Bounds on the charge gap of a C₁₂H₁₀ hydrocarbon with one square and one heptagon in the Pariser–Parr–Pople model

The molecule is C₁₂H₁₀, with the SMILES C=C1C=C2C=CC2=CC(=C)C1=C. Its 12 carbons, numbered in that order, have one π orbital each, and the 13 bonds are 1–2–…–10, 11–12, 2–11, 4–7 and 9–11. The Hamiltonian is H = −t Σ hᵢⱼ + U Σ nᵢ↑nᵢ↓ + Σ Vᵢⱼ(nᵢ − 1)(nⱼ − 1), where hᵢⱼ = Σσ (c†ᵢσ cⱼσ + h.c.) hops along a bond. Here t = 2.4 eV and U = 11.13 eV. The geometry is idealized as flat, with bonds of 1.4 Å, regular rings and radial bonds from the rings. The last sum has each pair of atoms once. At r Å apart, Vᵢⱼ is the Mataga–Nishimoto form U/(1 + Ur/14.4) rounded to 0.01 eV, which at the shortest distances gives 5.35 eV at 1.40 Å, 4.40 eV at 1.98 Å and 3.93 eV at 2.37 Å.

E(N) is the lowest energy of this finite lattice model with N π electrons and any spin. We bound Δ = E(13) + E(11) − 2E(12), the model's ionization energy less its electron affinity.

Bounds are rounded outwards (lower ones down, upper ones up). Differences and percentages come from the printed numbers.

The Hückel levels are −5.7941, −4.7041, −3.7351, −1.7348, −1.2151, −0.8872, 0.9849, 0.9941, 2.1074, 3.2020, 5.2186 and 5.5632 eV, so 12 free electrons close a shell below a gap of 1.8721 eV. Atom by atom, the frontier orbitals are (0.41, 0.15, −0.22, −0.23, 0.37, 0.37, −0.23, −0.22, 0.15, 0.41, −0.13, −0.35) at −0.8872 eV and (0.35, −0.14, −0.29, 0.26, 0.45, −0.45, −0.26, 0.29, 0.14, −0.35, 0, 0) at 0.9849 eV. The interaction alone is least for occupations such as 111111111110, 111111111111 and 211111111111, with 11, 12 and 13 electrons.

energy | N = 11 | N = 12 | N = 13 | second difference
free electrons | −35.2536 | −36.1408 | −35.1559 | 1.8721
least interaction energy | 0 | 0 | 11.13 | 11.13
best determinant found (upper bounds) | −21.601 | −19.067 | −10.390 | 6.143
Lanczos vector (upper bounds) | −23.870 | −21.896 | −12.699 | 7.223

The Lanczos vectors have spins 1/2, 0 and 1/2. To prove Δ > 0, lower bounds on E(11) and E(13) must add up to more than 2×(−21.896) = −43.792 eV. For each N we minimize ⟨H⟩ over moments for which ⟨A†B⟩ is a positive semidefinite matrix and ⟨A†(Σnᵢ − N)⟩ = 0, averaging over the symmetry (1↔10, 2↔9, 3↔8, 4↔7, 5↔6), and verify the dual solution in interval arithmetic. For N = 11 and 13 every multiplet has a member with total Sᶻ = ½, so that is fixed too. Rung 0 draws A and B from 1, cᵢσ, nᵢ, nᵢ↑nᵢ↓, cᵢ↑cᵢ↓ and the spins Sᵢ, and each later rung adds a family, all together with adjoints, spin-rotated images and i ↔ j.

rung | added | most moments | seconds | E(11) ≥ | E(12) ≥ | E(13) ≥ | Δ ≥ | Δ ≤
0 | – | 474 | 0.8 | −36.439 | −36.141 | −25.207 | −17.854 | 35.713
1 | nᵢ↓cᵢ↑ on the 12 atoms | 680 | 1.1 | −28.550 | −25.599 | −17.411 | −2.169 | 14.629
2 | c†ᵢσ cⱼσ′ and cᵢσ cⱼσ′ on the 13 bonds | 1960 | 17 | −26.941 | −24.161 | −15.810 | 1.041 | 11.753
3 | Sᶻᵢcⱼ↑ + S⁻ᵢcⱼ↓ on the 13 bonds | 2726 | 42 | −25.876 | −23.077 | −14.742 | 3.174 | 9.585
4 | nᵢcⱼ↑ on the 13 bonds | 3997 | 90 | −25.563 | −22.789 | −14.433 | 3.796 | 9.009

Rung 2 is the first to prove Δ > 0. By the last, 12 electrons are favoured over both 11 and 13 for every chemical potential between −21.896 + 25.563 = 3.667 and −14.433 + 21.896 = 7.463 eV. From rung 3 on, the interaction provably widens the free gap of 1.8721 eV. The last brackets on the three energies are 1.693, 0.893 and 1.734 eV wide, which makes that on Δ 5.213 eV wide, or 72% of the trial states' |Δ|.

Rung 3 gives these bounds when it is told less about the sector.

rung 3 with | E(11) ≥ | E(12) ≥ | E(13) ≥ | Δ ≥ | Δ ≤
no condition on Sᶻ | −25.992 | −23.077 | −14.849 | 2.951 | 9.585
only ⟨Σnᵢ⟩ = N | −25.993 | −23.077 | −14.850 | 2.949 | 9.585

These are some of the last rung's uncertified moments, with the symmetry-averaged trial states' in brackets.

moment | N = 11 | N = 12 | N = 13
⟨n₁⟩ | 0.887 (0.877) | 1.001 (1.001) | 1.115 (1.137)
⟨n₂⟩ | 0.941 (0.952) | 1.000 (1.000) | 1.058 (1.062)
⟨n₃⟩ | 0.917 (0.926) | 0.999 (0.999) | 1.081 (1.047)
⟨n₄⟩ | 0.932 (0.948) | 0.999 (0.999) | 1.065 (1.089)
⟨n₅⟩ | 0.896 (0.868) | 1.001 (1.001) | 1.108 (1.062)
⟨n₁₁⟩ | 0.962 (0.970) | 1.000 (0.999) | 1.035 (1.053)
⟨n₁₂⟩ | 0.892 (0.887) | 1.002 (1.001) | 1.111 (1.151)
Σ⟨nᵢ↑nᵢ↓⟩ | 1.251 (1.455) | 1.640 (1.712) | 2.253 (2.434)

For the plain Hubbard model on the same graph, in units of t, rung 2 gives:

model | E(11) | E(12) | E(13) | Δ ≥ | trial Δ | Δ ≤
Hubbard, U = 1t | [−12.707, −12.416] | [−12.510, −12.321] | [−11.711, −11.376] | 0.224 | 0.850 | 1.228
Hubbard, U = 2t | [−11.326, −10.582] | [−10.669, −10.097] | [−9.324, −8.557] | −0.456 | 1.055 | 2.199
Hubbard, U = 4t | [−9.469, −8.040] | [−8.125, −6.993] | [−5.460, −4.048] | −0.943 | 1.898 | 4.162